Quantum Max Cut on a Möbius ladder with 6 rungs

On 12 qubits, hᵢⱼ = (1 − SWAPᵢⱼ)/2 projects on a singlet. Bound the top eigenvalue λ of Σ hᵢⱼ over the 18 edges 1–2, 1–7, 1–12, 2–3, 2–8, 3–4, 3–9, 4–5, 4–10, 5–6, 5–11, 6–7, 6–12, 7–8, 8–9, 9–10, 10–11, 11–12.

Bounds are rounded outwards (lower ones down, upper ones up). Percentages come from the printed bounds, and the share of λ that the matching achieves is rounded down.

Any state's score bounds λ from below. A maximum cut, {1,3,5,8,10,12} | {2,4,6,7,9,11}, misses 1–12, 6–7, and scores 16/2 as a product state. Singlets on the matching 1–12, 2–8, 3–9, 4–10, 5–11, 6–7 leave 1/4 on the other edges, and score 6 + 12/4 = 9.

From above, a star of d edges has Σh ≤ (d+1)/2, so the positive parts of 2⟨h⟩ − 1 form a fractional matching. Its dual, yᵢ + yⱼ ≥ 1 with y = 1/2 on every vertex, gives λ ≤ (18 + 6)/2 = 12.

Squares of Hermitian operators are nonnegative, and expand by h² = h and {hᵢⱼ, hᵢₖ} = (hᵢⱼ + hᵢₖ − hⱼₖ)/2. Images are under the 24 symmetries generated by (1 2)(3 12)(4 11)(5 10)(6 9)(7 8) and (1 12 11 10 9 8 7 6 5 4 3 2).
  (2 − (h₁,₂ + h₁,₇ + h₁,₁₂))² = 4 − 2(h₁,₂ + h₁,₇ + h₁,₁₂) − 0.5(h₂,₇ + h₂,₁₂ + h₇,₁₂), weight 1, 12 images
The weighted sum is ≥ 0, with constant 12×4 = 48. Dropping non-edges, each coefficient of −h should reach 4:
  12 edges like 1–2: 2×2 = 4
  1–7, 2–8, 3–9, 4–10, 5–11, 6–12: 2×2 = 4
So λ ≤ 48/4 = 12.

Diagonalization certifies 11.34763 ≤ λ ≤ 11.34764. Measured from the lower end, the stars are 5.7% off and these squares 5.7%. At level k of a hierarchy, a semidefinite program finds the best sum of squares of degree-k polynomials in Paulis or swaps:
  Pauli level 1 (6 moments): λ ≤ 16.7943, 48% off
  swap level 1 (90 moments): λ ≤ 11.5738, 2.0% off
  Pauli level 2 (90 moments, 0.1 s): λ ≤ 11.3910, 0.38% off
  swap level 1 plus products of two edges (358 moments, 0.5 s): λ ≤ 11.34790, 0.0024% off

Uncertified ⟨h⟩ at swap level 1 (in brackets, the top eigenstate), for one edge of each symmetry class: 0.62 (0.58) on 1–2, 0.69 (0.74) on 1–7.

Total spin 6 scores 0. For each lower total spin S, the top eigenvalue, and its bound from swap level 1 with ⟨hS²⟩ = S(S+1)⟨h⟩ imposed:
  S = 5, irrep [11,1], dimension 12 − 1 = 11: x/2 ≈ 2.866, where x² − 8x + 13 = 0; bound 3.030
  S = 4, irrep [10,2], dimension 66 − 12 = 54: 5.478; bound 5.901
  S = 3, irrep [9,3], dimension 220 − 66 = 154: 7.652; bound 8.254
  S = 2, irrep [8,4], dimension 495 − 220 = 275: 9.331; bound 9.935
  S = 1, irrep [7,5], dimension 792 − 495 = 297: 10.528; bound 11.039
  S = 0, irrep [6,6], dimension 924 − 792 = 132: 11.348; bound 11.572
Only S = 0 has a bound reaching λ.

By the printed squares alone, the matching achieves 9/12 ≥ 75.0% of λ.